A bulk donor with Weyl spin–orbit coupling, in a Zeeman field

In effective atomic units, H = ½p² + 0.2σ·p − ½σ_z − 1/r, with Pauli matrices σ. Enclose E, the lowest level with J_z = L_z + σ_z/2 = 1/2, in the 3D continuum.

Bounds are rounded outwards (lower ones down, upper ones up), and each ε up to which W ≥ 0 is proved is rounded down. Gaps and percentages come from the printed numbers.

Without the attraction, H₀ has the lowest band ½p² − √((0.2p_x)² + (0.2p_y)² + (0.2p_z − 0.5)²). At its minimum the spin lies along the field, and the energy is E₀ = −0.2²/2 − 0.5 = −0.52.

Absorbing the coupling into a matrix gauge field costs at most (0.04 + 0.04 + 0.04)/2, so the diamagnetic inequality gives E ≥ −0.5 − 0.06 − 0.5 = −1.06. Giving 0.415p² to the attraction puts its lowest level in this sector, n = 1, at −0.5/0.83. Then the band of H₀ − 0.415p² starts at −0.2²/0.34 − 0.5 = −21/34. Together, E ≥ −1.2201. From above, the trial function e^(−λr) with nℓ, m, spin = 1s, 0, ↑ has ⟨H⟩ = 0.5λ² − λ − 0.5, and λ = 1 gives E ≤ −1.

To prove E ≥ ε, show that H − ε has no negative eigenvalue. For a share t of the kinetic energy, write H − ε = [t(p² + λ²)/2 − 1/r] + W. The bracket is diagonal in the Sturmians, which are Coulomb functions with the common exponent λ and ⟨1/r⟩ = 1, here times i^ℓ. Its entries are tλn − 1, with n = radial nodes + ℓ + 1, so only the first few are negative. If W ≥ 0, then W ≥ WP(PWP)⁻¹PW for any projector P (Aronszajn), and with P on a few Sturmians that leaves a finite matrix. For one function φ, with w = ⟨s, Wφ⟩ on each Sturmian s, the determinant changes sign, so that one negative eigenvalue is lifted, if ⟨φ, Wφ⟩ + Σw²/(tλn − 1) < 0. Sturmians left out of a table have w = 0.

Take t = 0.77, λ = 1.1 and ε = −1.064. Then the band of H₀ − 0.385p² starts at −0.2²/0.46 − 0.5 = −27/46. That is at least ε + tλ²/2 = −0.59815, so W ≥ 0. For the single Sturmian φ with nℓ, m, spin = 1s, 0, ↑,
  Wφ = [0.253/r + 0.459 + 0.2σ·p − ½σ_z]φ.
The table has each operator's element between s and φ at λ = 1. By scaling, w is their sum with the weights 0.459/1.1 ≈ 0.41727, 0.2 and −0.5/1.1 ≈ −0.45455, plus 0.253 for s = φ.
s (nℓ, m, spin) | overlap | σ·p | σ_z | w | tλn − 1 | w²/(tλn − 1)
1s, 0, ↑ | 1 | 0 | 1 | 0.2157 | −0.153 | −0.3041
2s, 0, ↑ | −√2/2 | 0 | −√2/2 | 0.02636 | 0.694 | 0.0010
2p, 1, ↓ | 0 | −1 | 0 | −0.2000 | 0.694 | 0.05764
2p, 0, ↑ | 0 | √2/2 | 0 | 0.1414 | 0.694 | 0.02881
The last column and ⟨φ, Wφ⟩ = 0.2157 add up to −9.5e-4 < 0. That lifts the bracket's only negative entry, so E ≥ −1.064.

A mixture φ = Σ c·s does better, at t = 0.75, λ = 1.1 and ε = −1.036. Then the band of H₀ − 0.375p² starts at −0.2²/0.5 − 0.5 = −0.58. That covers ε + tλ²/2 = −0.58225. With ⟨X⟩ for ⟨s, Xφ⟩ at λ = 1.1,
  w = ⟨s, Wφ⟩ = 0.275·n·c + 0.431⟨1⟩ + 0.2⟨σ·p⟩ − 0.5⟨σ_z⟩.
s (nℓ, m, spin) | c | ⟨1⟩ | ⟨σ·p⟩ | ⟨σ_z⟩ | w | tλn − 1 | w²/(tλn − 1)
1s, 0, ↑ | 15 | 14.279 | −2.4142 | 14.279 | 2.6569 | −0.175 | −40.338
2s, 0, ↑ | −1 | −11.4605 | 0 | −11.4605 | 0.24077 | 0.65 | 0.0892
2p, 1, ↓ | 1 | 1.81818 | −15.0000 | −1.81818 | −0.75727 | 0.65 | 0.88224
2p, 0, ↑ | −2 | −3.6364 | 10.607 | −3.6364 | 1.2723 | 0.65 | 2.4904
3s, 0, ↑ | 0 | 1.1134 | 1.3938 | 1.1134 | 0.20194 | 1.475 | 0.0276
3p, 1, ↓ | 0 | −0.90909 | 1.4142 | 0.90909 | −0.56352 | 1.475 | 0.215
3p, 0, ↑ | 0 | 1.8182 | −1.0000 | 1.8182 | −0.32546 | 1.475 | 0.0718
3d, 1, ↓ | 0 | 0 | 1.8284 | 0 | 0.36568 | 1.475 | 0.0907
3d, 0, ↑ | 0 | 0 | −1.4929 | 0 | −0.29858 | 1.475 | 0.0604
Here Σ cw = 36.31 and the last column sums to −36.41. Their total is negative, so E ≥ −1.036.

Now P takes all Sturmians with n ≤ N. The upper bound is Rayleigh–Ritz's in the same shells, with its own λ, and both are checked in interval arithmetic.
N | functions | λ | t | lower | upper | gap/binding | seconds, given λ
1 | 1 | 1.1 | 0.77 | −1.064 | −1.000 | 0.12 | 0.009
2 | 4 | 1.2 | 0.66 | −1.03474 | −1.0330 | 0.0034 | 0.009
3 | 9 | 1.2 | 0.66 | −1.034085 | −1.034033 | 1.0e-4 | 0.009
5 | 25 | 1.2 | 0.66 | −1.034069581 | −1.034069549 | 6.2e-8 | 0.01
The binding energy obeys 0.514069549 ≤ E₀ − E ≤ 0.514069581, and relative gaps use its lower end. The earlier lower bounds fall short of the best upper one by 5.0% (diamagnetic inequality), 36% (shared kinetic energy), 5.8% (one-function projection) and 0.38% (mixture).

Perturbation theory from −1/2 adds −0.5 at first order, and −0.06 (ℓ = 1) at second order. Its total, −1.0600, is below the best lower bound by 5.0% of the binding energy.

At N = 3 and λ = 1.2, a small t leaves more Sturmians with tλn < 1, and a large t makes W ≥ 0 fail sooner:
t | 1/(tλ) | W ≥ 0 is proved up to ε = | lower
0.07 | 11.9 | −0.5720 | none found
0.2 | 4.17 | −0.6690 | none found
0.4 | 2.08 | −0.8214 | −1.034168
0.66 | 1.26 | −1.03403 | −1.034085
0.82 | 1.02 | −1.2016 | −1.202

The best Ritz function's moments (uncertified), with the first trial's in brackets, are ⟨1/r⟩ ≈ 1.02 (1.00), ⟨r⟩ ≈ 1.47 (1.50), ⟨σ·p⟩ ≈ −0.338 (0) and ⟨σ_z⟩ ≈ 0.984 (1.00). The weights of ℓ = 0, 1 and 2 are 0.9557, 0.0439 and 3.7e-4.

Varying a factor on the coupling:
factor | E₀ | binding at least | at most
0.3 | −0.5018 | 0.50129 | 0.50130
0.7 | −0.5098 | 0.50696 | 0.50697
1 | −0.52 | 0.51406 | 0.51407
1.4 | −0.5392 | 0.52704 | 0.52705

The sector's lowest level of H + gσ_z is concave in g, and its slope is the mean ⟨σ_z⟩. So the chords between lower bounds at ±g and E ≤ −1.034069549 enclose that mean.
g | lower at g | lower at −g | mean ≥ | ≤
0.1 | −0.935944725 | −1.132603019 | 0.9812 | 0.9854
0.01 | −1.024236146 | −1.043907038 | 0.98334 | 0.98375
0.002 | −1.032102567 | −1.036036756 | 0.98349 | 0.98361